O(8) quantum rotors on the hexagonal diamond lattice

Each site of the infinite hexagonal diamond lattice (puckered honeycomb layers, joined by axial bonds) has a unit vector n with 8 components, whose squared angular momentum L² has levels l(l + 6). A site has 3 layer bonds and 1 axial bond.
H = ½ Σ L_i² − 30 Σ_layer n_i·n_j − 15 Σ_axial n_i·n_j.
Bound the ground-state energy per site, e.

Bounds are rounded outwards (lower ones down, upper ones up). Gaps come from the printed bounds.

Write the coupling as −(105/2)n·γn, where the matrix γ has 2/7 on layer bonds and 1/7 on axial bonds. Then −1 ≤ γ ≤ 1, and dropping L² gives e ≥ −105/2. Next give each bond the share |γ_ij| of its ends' kinetic energy. Its ground state is rotation invariant, and there it is |γ_ij| times the pendulum L² − 105 cos θ, with cos θ = n_i·n_j, which is tridiagonal on the zonal harmonics C_l, since cos θ C_l = ((l + 6)C_(l+1) + l C_(l−1))/(2l + 6). Its off-diagonal entries are negative, so putting any positive numbers in place of the C_l bounds it by the least ratio of a row's value to its C_l. Successive ratios C_l/C_(l−1) = 0.593, 0.515, 0.448, 0.392, 0.344, 0.306, 0.285, 0.355, 1, 1, … give at least −62.48. The shares add up to ½ per site, so e ≥ −31.240.

Completing a square gives L_i² ≥ div F_i − F_i² for any tangent field F_i. For a matrix B = b(γ), let F_i be the part of (Bn)_i tangent to the sphere, and s = n_i·(Bn)_i. Then L_i² ≥ 7(B_ii − s) + s² − (Bn)_i², and s² − 7s ≥ −49/4. What is left of H is a quadratic form in unit vectors, which its extreme eigenvalue bounds, so
e ≥ (7/2) tr b − 49/8 − ½ max(b² + 105γ),
with the trace taken per site and the maximum over −1 ≤ γ ≤ 1. Closed walks, with steps u = 2/7 and v = 1/7, give tr γ² = 3u² + v² = 13/49, tr γ⁴ = 15u⁴ + 12u²v² + v⁴ = 289/2401 and tr γ⁶ = 93u⁶ + 135u⁴v² + 27u²v⁴ + v⁶ ≈ 0.0699, while tr γ = tr γ³ = tr γ⁵ = 0.
b = 8.32 − 6.31γ has tr b = 8.32 and b² + 105γ = 69.2224 + 0.0016γ + 39.8161γ² ≤ 109.041, so e ≥ −31.526.
b = 10.15 − 6.14γ − 3.04γ² has tr b ≈ 9.34347 and b² + 105γ = 103.0225 − 19.642γ − 24.0124γ² + 37.3312γ³ + 9.2416γ⁴ ≤ 105.941, so e ≥ −26.394.
b = 10.27 − 5.1γ − 2.68γ² − 1.81γ³ has tr b ≈ 9.55898 and b² + 105γ = 105.4729 + 0.246γ − 29.0372γ² − 9.8414γ³ + 25.6444γ⁴ + 9.7016γ⁵ + 3.2761γ⁶ ≤ 105.474, so e ≥ −25.406.
The spherical model's b = √(105 − 105γ) has tr b ≥ 9.8278 by Gauss quadrature, so e ≥ −24.228, which is the spin-wave energy less 49/8.

From above, independent rotors with |ψ|² = exp(κ cos θ) have ⟨cos θ⟩ = m(κ) = I₄(κ)/I₃(κ) and energy (7/8)κm − (105/2)m². At κ = 17, m = 0.81009 and e ≤ −22.402. If |ψ|² is the distribution of the directions of correlated Gaussian vectors, the bound is only −21.393.

The table collects the lower bounds, by the degree of b. Gaps to −22.402 are relative to the best trial state's |e|, 22.402.
method | e ≥ | gap | seconds
single bonds | −31.240 | 39% | –
degree 1 | −31.526 | 41% | 0.006
degree 2 | −26.394 | 18% | 0.007
degree 3 | −25.406 | 13% | 0.01
degree 5 | −24.500 | 9.4% | 0.02
degree 8 | −24.295 | 8.5% | 0.09
square root | −24.228 | 8.2% | 0.1
So −24.228 ≤ e ≤ −22.402. Second-order perturbation theory gives −(3/2 × 900 + 1/2 × 225)/56 ≈ −26.116, below the proved floor. Spin waves give −105/2 + 7/2 × 9.828 ≈ −18.10, above a trial state.

With N components, the coupling scaled as N(N − 1), and the better lower bound's gap relative to the size of the upper bound:
N | factor | e ≥ (bonds) | e ≥ (square root) | e ≤ | state | gap
2 | 1/28 | −1.225 | −1.072 | −0.966 | product | 11%
3 | 3/28 | −3.515 | −2.909 | −2.656 | product | 9.5%
5 | 5/14 | −11.35 | −9.01 | −8.28 | product | 8.8%
9 | 9/7 | −40.04 | −30.93 | −28.61 | product | 8.1%
16 | 30/7 | −132.02 | −100.54 | −94.61 | Gaussian | 6.3%
32 | 124/7 | −542.15 | −408.99 | −396.85 | Gaussian | 3.1%